An organic radical with 18 nuclei, in a field

An electron spin 1/2 has H = 400 Sᶻ + Σ A S·I (model values, MHz) with 4 × ¹³C (I = 1/2, A = 4), 6 × ¹⁴N (I = 1, A = −6), 6 × ¹H (I = 1/2, A = −10) and 2 × ¹⁴N (I = 1, A = −60). Bound the lowest energy E at M = Sᶻ + Σ Iᶻ = −11/2, 1/2 and 13/2.

Bounds are rounded outwards (lower ones down, upper ones up), and the pieces' minima and the coefficients in Hψ/ψ are rounded down. Gains and percentages come from the printed bounds.

A star of bonds has no sign problem, so by Perron–Frobenius each group's total spin K is maximal in the lowest state, K = (2, 6, 3, 2). Give each a piece A S·K + βSᶻ − μm, with m = Sᶻ + Kᶻ. These sum to H − μM if Σβ = 400 + 3μ, and then E ≥ μM + the sum of their minima. Their lower Breit–Rabi levels are −A/4 − μm − ½√(A²(K+½)² + 2Aβm + β²), or AK/2 ± β/2 − μm in the stretched states m = ±(K+½). With μ = 0, β = (400, 0, 0, 0) gives E ≥ −204.040 − 18.000 − 15.000 − 60.000 = −297.04 at every M.

Barta's bound is E ≥ min Hψ/ψ for any ψ > 0, with the off-diagonal elements made negative. View a group as 2K qubits with n up, and take ψ = Π zⁿ. To the diagonal energy, flip-flops add −Σ|A|z(2K − n)/2 with the electron up, and −Σ|A|n/(2z) with it down.

M = −11/2. The basis state Sᶻ = −1/2, Kᶻ = (2, −2, −3, −2) gives E ≤ −(400 + 4×2 + 6×2 + 10×3 + 60×2)/2 = −285. With μ = 2.8 the minima are:
  A = 4, β = 68, at m = 3/2: −1 − 4.2 − ½√(10² + 816 + 68²) ≥ −42.416
  A = −6, β = 284, at m = −7/2: 1.5 + 9.8 − ½√(39² + 11928 + 284²) ≥ −142.083
  A = −10, β = 41, at m = −7/2 (stretched): −15 − 20.5 + 9.8 ≥ −25.700
  A = −60, β = 15.4, at m = −5/2 (stretched): −60 − 7.7 + 7 ≥ −60.700
So E ≥ −42.416 − 142.083 − 25.700 − 60.700 − 15.4 = −286.299. With z = (14.3, 8.19, 2.11, 1.1), Hψ/ψ is at least:
  electron up, Σn = 7: −315.54 + 30.6n₁ + 21.57n₂ + 5.55n₃ + 3n₄, least at (0, 0, 3, 4): −286.89
  electron down, Σn = 8: −289 − 2.14n₁ + 2.633n₂ + 2.63n₃ + 2.727n₄, least at (4, 0, 4, 0): −287.04
So E ≥ −287.04 by Barta. Diagonalizing 220 states certifies [−285.9160, −285.9159], with ⟨Kᶻ⟩ ≈ (2.00, −2.09, −2.93, −1.99).

M = 1/2. The basis state Sᶻ = −1/2, Kᶻ = (2, 4, −3, −2) gives E ≤ −(400 + 4×2 − 6×4 + 10×3 + 60×2)/2 = −267. With μ = 3.2 the minima are:
  A = 4, β = 57, at m = 3/2: −1 − 4.8 − ½√(10² + 684 + 57²) ≥ −37.553
  A = −6, β = 278, at m = 7/2: 1.5 − 11.2 − ½√(39² − 11676 + 278²) ≥ −139.247
  A = −10, β = 57, at m = −7/2 (stretched): −15 − 28.5 + 11.2 ≥ −32.300
  A = −60, β = 17.6, at m = −5/2 (stretched): −60 − 8.8 + 8 ≥ −60.800
So E ≥ −37.553 − 139.247 − 32.300 − 60.800 + 1.6 = −268.3. With z = (13.67, 10.78, 2.195, 1.1), Hψ/ψ is at least:
  electron up, Σn = 13: −406.29 + 29.34n₁ + 29.34n₂ + 5.975n₃ + 3n₄, least at (3, 0, 6, 4): −270.42
  electron down, Σn = 14: −289 − 2.147n₁ + 2.721n₂ + 2.722n₃ + 2.727n₄, least at (4, 10, 0, 0): −270.378
So E ≥ −270.42 by Barta. Diagonalizing 344 states certifies [−267.8813, −267.8812], with ⟨Kᶻ⟩ ≈ (2.00, 3.87, −2.89, −1.99).

M = 13/2. The basis state Sᶻ = −1/2, Kᶻ = (2, 6, 1, −2) gives E ≤ −(400 + 4×2 − 6×6 − 10×1 + 60×2)/2 = −241. With μ = 5 the minima are:
  A = 4, β = 38, at m = 3/2: −1 − 7.5 − ½√(10² + 456 + 38²) ≥ −30.861
  A = −6, β = 150, at m = 11/2: 1.5 − 27.5 − ½√(39² − 9900 + 150²) ≥ −85.416
  A = −10, β = 198, at m = 1/2: 2.5 − 2.5 − ½√(35² − 1980 + 198²) ≥ −98.043
  A = −60, β = 29, at m = −5/2 (stretched): −60 − 14.5 + 12.5 ≥ −62.000
So E ≥ −30.861 − 85.416 − 98.043 − 62.000 + 32.5 = −243.82. With z = (24.44, 17.96, 11.18, 1.179), Hψ/ψ is at least:
  electron up, Σn = 19: −1029.96 + 50.88n₁ + 50.88n₂ + 50.9n₃ + 5.37n₄, least at (4, 11, 0, 4): −245.28
  electron down, Σn = 20: −289 − 2.082n₁ + 2.832n₂ + 4.552n₃ + 4.554n₄, least at (4, 12, 4, 0): −245.136
So E ≥ −245.28 by Barta. Diagonalizing 175 states certifies [−242.3493, −242.3492], with ⟨Kᶻ⟩ ≈ (2.00, 5.93, 1.04, −1.98).

Each bound's distance from the upper end of E's enclosure, relative to that end's gain below the basis state. The last two bounds optimize a log ψ that is quadratic in the n's:
M | gain | pieces | Barta | quadratic, lower | quadratic, upper
−11/2 | 0.9159 | 42% | 123% | −285.958 (4.6%) | −285.9135 (0.26%)
1/2 | 0.8812 | 48% | 288% | −267.930 (5.5%) | −267.8769 (0.49%)
13/2 | 1.3492 | 109% | 217% | −242.58 (17%) | −242.3431 (0.45%)